Building the Kantorovich potential of four electrons on 11 sites of a Lieb lattice

A finite lattice model has four electrons, at most two per site. The sites are A (2,0), B (3,0), C (1,1), D (3,1), E (0,2), F (1,2), G (2,2), H (3,2), J (4,2), K (1,3), L (3,3):

      A B
    C   D
  E F G H J
    K   L

The Coulomb pair energy 60/r is rounded to w = 60, 42, 30, 27, 21, 20, 19, 17, 15 at squared distances r² = 1, 2, 4, 5, 8, 9, 10, 13, 16. A pair on one site has w = 90. The mean occupations are ρ = A 0.3, B 0.2, C 0.4, D 0.4, E 0.6, F 0.2, G 0.6, H 0.2, J 0.2, K 0.2, L 0.7. A plan is a mixture of configurations (lists of occupied sites) with these means, and V is the least mean repulsion of any plan. No quantum state with these occupations has less.

The pair energies are
   A  B  C  D  E  F  G  H  J  K  L
A 90 60 42 42 21 27 30 27 21 19 19
B    90 27 60 17 21 27 30 27 17 20
C       90 30 42 60 42 27 19 30 21
D          90 19 27 42 60 42 21 30
E             90 60 30 20 15 42 19
F                90 60 30 20 60 27
G                   90 60 30 42 42
H                      90 60 27 60
J                         90 19 42
K                            90 30
L                               90

Given any potential u on the sites, call a configuration's repulsion minus its sum of u its net energy. If c is the lowest of the 880 net energies, averaging gives V ≥ c + Σ u_i ρ_i. Start from the potential of ρ less the one unit of charge nearest the site (its own first), rounded: u = A 75, B 67, C 94, D 92, E 72, F 112, G 110, H 114, J 75, K 85, L 82. The lowest is BCHK, with c = 158 − 67 − 94 − 114 − 85 = −202, so V ≥ −202 + 354.1 = 152.1.

If every lowest configuration has at most k electrons in a set S, but ρ(S) > k, raising u on S by δ gains δ(ρ(S) − k), until a fuller configuration ties. Each step scans many sets for an S with a large gain. It lists the configurations that are lowest, then one that ties with them soonest and its present net energy.
1. S = EGL has ρ = 1.9 but gets none from BCHK. AEGL has 3 there, at 161 − 75 − 72 − 110 − 82 = −178, so δ = 24/3 = 8. Now u = (75, 67, 94, 92, 80, 112, 118, 114, 75, 85, 90), c = −202, V ≥ 167.3.
2. S = CFG has ρ = 1.2 but gets 1 from AEGL, BCHK. CDFL has 2 there, at 195 − 94 − 92 − 112 − 90 = −193, so δ = 9. Now u = (75, 67, 103, 92, 80, 121, 127, 114, 75, 85, 90), c = −211, V ≥ 169.1.
3. S = DEHJKL has ρ = 2.3 but gets 2 from AEGL, BCHK, CDFL. CDKL has 3 there, at 162 − 103 − 92 − 85 − 90 = −208, so δ = 3. Now u = (75, 67, 103, 95, 83, 121, 127, 117, 78, 88, 93), c = −217, V ≥ 170.
4. S = BDEJ has ρ = 1.4 but gets 1 from AEGL, BCHK, CDFL, CDKL. AEGJ has 2 there, at 147 − 75 − 83 − 127 − 78 = −216, so δ = 1. Now u = (75, 68, 103, 96, 84, 121, 127, 117, 79, 88, 93), c = −218, V ≥ 170.4.
5. S = CEHJL has ρ = 2.1 but gets 2 from AEGJ, AEGL, BCHK, CDFL, CDKL, DEGL. CDEL has 3 there, at 161 − 103 − 96 − 84 − 93 = −215, so δ = 3. Now u = (75, 68, 106, 96, 87, 121, 127, 120, 82, 88, 96), c = −224, V ≥ 170.7.
6. S = HJL has ρ = 1.1 but gets 1 from AEGJ, AEGL, BCHK, CDEL, CDFL, CDKL, CEGJ, DEGL. AFHL has 2 there, at 190 − 75 − 121 − 120 − 96 = −222, so δ = 2. Now u = (75, 68, 106, 96, 87, 121, 127, 122, 84, 88, 98), c = −226, V ≥ 170.9.
7. S = BJL has ρ = 1.1 but gets 1 from AEGJ, AEGL, AFHL, BCHK, CDEL, CDFL, CDKL, CEGJ, DEGL. BEGL has 2 there, at 155 − 68 − 87 − 127 − 98 = −225, so δ = 1. Now u = (75, 69, 106, 96, 87, 121, 127, 122, 85, 88, 99), c = −227, V ≥ 171.

The lowest configurations can now be mixed into ρ, and such a plan attains the bound:
probability | configuration | repulsion | sum of u
0.2 | DEGL | 19 + 42 + 30 + 30 + 19 + 42 = 182 | 409
0.1 | AEGJ | 21 + 30 + 21 + 30 + 15 + 30 = 147 | 374
0.1 | AEGL | 21 + 30 + 19 + 30 + 19 + 42 = 161 | 388
0.1 | AFHL | 27 + 27 + 19 + 30 + 27 + 60 = 190 | 417
0.1 | BCHK | 27 + 30 + 17 + 27 + 30 + 27 = 158 | 385
0.1 | BEGL | 17 + 27 + 20 + 30 + 19 + 42 = 155 | 382
0.1 | CDFL | 30 + 60 + 21 + 27 + 30 + 27 = 195 | 422
0.1 | CDKL | 30 + 30 + 21 + 21 + 30 + 30 = 162 | 389
0.1 | CEGJ | 42 + 42 + 19 + 30 + 15 + 30 = 178 | 405
Hence V = 0.2·182 + 0.1·147 + 0.1·161 + 0.1·190 + 0.1·158 + 0.1·155 + 0.1·195 + 0.1·162 + 0.1·178 = 171, which is 145.79 below the mean field, ½Σ_ij w_ij ρ_i ρ_j = 316.79. Relative to that 145.79, the gap was 13% initially, 1.3% after step 2, 0.41% after step 4 and 0.069% after step 6.

Since c doesn't depend on ρ, the same u is a tangent bound for every other density:
charge moved | tangent bound | exact | an optimal plan
0.1 from C to B | 171 − 0.1·37 = 167.3 | 167.3 | 0.2 AEGJ + 0.2 BEGL + 0.2 DEGL + 0.1 AFHL + 0.1 BCHK + 0.1 CDFL + 0.1 CDKL
0.1 from F to L | 171 − 0.1·22 = 168.8 | 169.4 | 0.2 DEGL + 0.1 AEGJ + 0.1 AEGL + 0.1 AFHL + 0.1 BCHK + 0.1 BEGL + 0.1 CDEL + 0.1 CDKL + 0.1 CGJL
0.3 from A to B | 171 − 0.3·6 = 169.2 | 170.1 | 0.2 BEGL + 0.2 DEGL + 0.1 BCHK + 0.1 BEGJ + 0.1 BFHL + 0.1 CDFL + 0.1 CDKL + 0.1 CEGJ
0.4 from E to J | 171 − 0.4·2 = 170.2 | 179.1 | 0.2 AGJL + 0.2 BCHK + 0.1 AFJL + 0.1 CDGL + 0.1 CGJL + 0.1 DEGJ + 0.1 DEGL + 0.1 DFJL